⁶⁶Ge in Elliott's model with pairing: Casimir bounds

⁶⁶Ge is modelled as twelve protons and 14 neutrons in the pf shell, a finite basis of ten oscillator orbitals, outside ⁴⁰Ca. In MeV,
H = −0.01 Q·Q − 0.2 P,
where Q = Σ √(16π/5) r²Y₂ is Elliott's quadrupole operator within the shell (oscillator length 1), and P is isovector pairing, which has the eigenvalue 10 on one fully coherent L = S = 0 pair. Bound the ground-state energy E.

After allowing for any numerical error, bounds are rounded outwards (lower ones down, upper ones up). Gaps come from the printed numbers.

E is at least the sum of the terms' separate minima, which group theory bounds. Q·Q = 4C − 3L(L + 1) ≤ 4C, with the SU(3) Casimir C = λ² + μ² + λμ + 3λ + 3μ. The orbital symmetry is a Young diagram of 26 boxes, with at most four columns (for the four spin–isospin states), the first two holding at least 14. Its greatest C comes from giving its rows to orbitals (n_z, n_x, n_y) in an extreme order, with λ = Σ(n_z − n_x) and μ = Σ(n_x − n_y). For [4 4 4 4 4 4 2],
4·(3,0,0) + 4·(2,1,0) + 4·(1,2,0) + 4·(2,0,1) + 4·(0,3,0) + 4·(1,1,1) + 2·(0,2,1) = (36, 32, 10), so (λ, μ) = (4, 22) and C = 666.
Another order gives 4·(3,0,0) + 4·(2,1,0) + 4·(2,0,1) + 4·(1,2,0) + 4·(1,1,1) + 4·(0,3,0) + 2·(1,0,2) = (38, 28, 12), so (λ, μ) = (10, 16) and C = 594.
Another order gives 4·(3,0,0) + 4·(2,1,0) + 4·(2,0,1) + 4·(1,2,0) + 4·(1,1,1) + 4·(1,0,2) + 2·(0,3,0) = (40, 22, 16), so (λ, μ) = (18, 6) and C = 540.
The best eight of the 40 diagrams are:
diagram | quanta | (λ, μ) | C | −0.04 C
[4 4 4 4 4 4 2] | (36, 32, 10) | (4, 22) | 666 | −26.64
[4 4 4 4 4 3 3] | 4·(3,0,0) + 4·(2,1,0) + 4·(1,2,0) + 4·(2,0,1) + 4·(0,3,0) + 3·(1,1,1) + 3·(0,2,1) = (35, 33, 10) | (2, 23) | 654 | −26.16
[4 4 4 4 4 4 1 1] | 4·(3,0,0) + 4·(2,1,0) + 4·(2,0,1) + 4·(1,2,0) + 4·(1,1,1) + 4·(0,3,0) + (1,0,2) + (0,2,1) = (37, 30, 11) | (7, 19) | 621 | −24.84
[4 4 4 4 4 3 2 1] | 4·(3,0,0) + 4·(2,1,0) + 4·(1,2,0) + 4·(2,0,1) + 4·(0,3,0) + 3·(1,1,1) + 2·(0,2,1) + (1,0,2) = (36, 31, 11) | (5, 20) | 600 | −24
[4 4 4 4 3 3 3 1] | 4·(3,0,0) + 4·(2,1,0) + 4·(1,2,0) + 4·(0,3,0) + 3·(2,0,1) + 3·(1,1,1) + 3·(0,2,1) + (1,0,2) = (34, 33, 11) | (1, 22) | 576 | −23.04
[4 4 4 4 4 3 1 1 1] | 4·(3,0,0) + 4·(2,1,0) + 4·(1,2,0) + 4·(2,0,1) + 4·(0,3,0) + 3·(1,1,1) + (0,2,1) + (1,0,2) + (0,1,2) = (36, 30, 12) | (6, 18) | 540 | −21.6
[4 4 4 4 4 2 2 2] | 4·(3,0,0) + 4·(2,1,0) + 4·(1,2,0) + 4·(2,0,1) + 4·(0,3,0) + 2·(1,1,1) + 2·(0,2,1) + 2·(1,0,2) = (36, 30, 12) | (6, 18) | 540 | −21.6
[4 4 4 4 4 2 2 1 1] | 4·(3,0,0) + 4·(2,1,0) + 4·(1,2,0) + 4·(2,0,1) + 4·(0,3,0) + 2·(1,1,1) + 2·(0,2,1) + (1,0,2) + (0,1,2) = (35, 31, 12) | (4, 19) | 522 | −20.88

The SO(5) quasi-spin Casimir gives P = (26 − v)(20 − v)/8 + [t(t + 1) − T(T + 1)]/2, when v nucleons of isospin t are unpaired. For T ≥ 1, its greatest values are 64 at (v, t, T) = (0, 0, 1), 59 at (0, 0, 3), 54 at (2, 1, 1), 52 at (2, 1, 2) and 51 at (2, 0, 2). Together, E ≥ −26.64 − 0.2·64 = −39.44 MeV.

The density-matrix conditions DQG (⟨O†O⟩ ≥ 0 for O quadratic in the nucleon operators) and T1, T2 (⟨O†O + OO†⟩ ≥ 0 for cubic O), averaged over isospin with ⟨T²⟩ ≥ 2, treat the terms together. The caps Q·Q ≤ 2664 and P ≤ 64 can be added to them. Gaps to the best upper bound are shares of the quadrupole energy's cap, 26.64 MeV, and the relaxations' means are uncertified.
method | bound | gap | ⟨Q·Q⟩ | ⟨P⟩ | time
separate minima | ≥ −39.44 | 39% | – | – | –
DQG | ≥ −50.87 | 82% | 3869.06 | 60.85 | 0.3 s
DQG, caps | ≥ −39.44 | 39% | 2664.00 | 64.00 | 0.4 s
DQG, T1, T2 | ≥ −35.21 | 24% | 2765.81 | 37.74 | 29 s
DQG, T1, T2, caps | ≥ −35.03 | 23% | 2664.00 | 41.92 | 32 s
Hartree–Fock | ≤ −28.92 | – | 2512.88 | 19.00 | 0.3 s

The DQG optimum exceeds Q·Q's cap by 1205.06. Adding one cap alone raises its bound to −39.45 for Q·Q, and the other changes nothing to these digits. With T1 and T2, the optimum exceeds Q·Q's cap by 101.81. In the best trial state, the terms fall short of their caps by 0.01·(2664 − 2512.88) ≈ 1.51 MeV (Q·Q) and 0.2·(64 − 19.00) ≈ 9.00 MeV (P). In all, −35.03 ≤ E ≤ −28.92 MeV, with the lower bound from the row for DQG, T1, T2 and caps, whose own certificate isn't printed. Since no other term can pass its cap, the ground state has ⟨Q·Q⟩ ≥ (28.92 − 0.2·64)/0.01 ≥ 1612.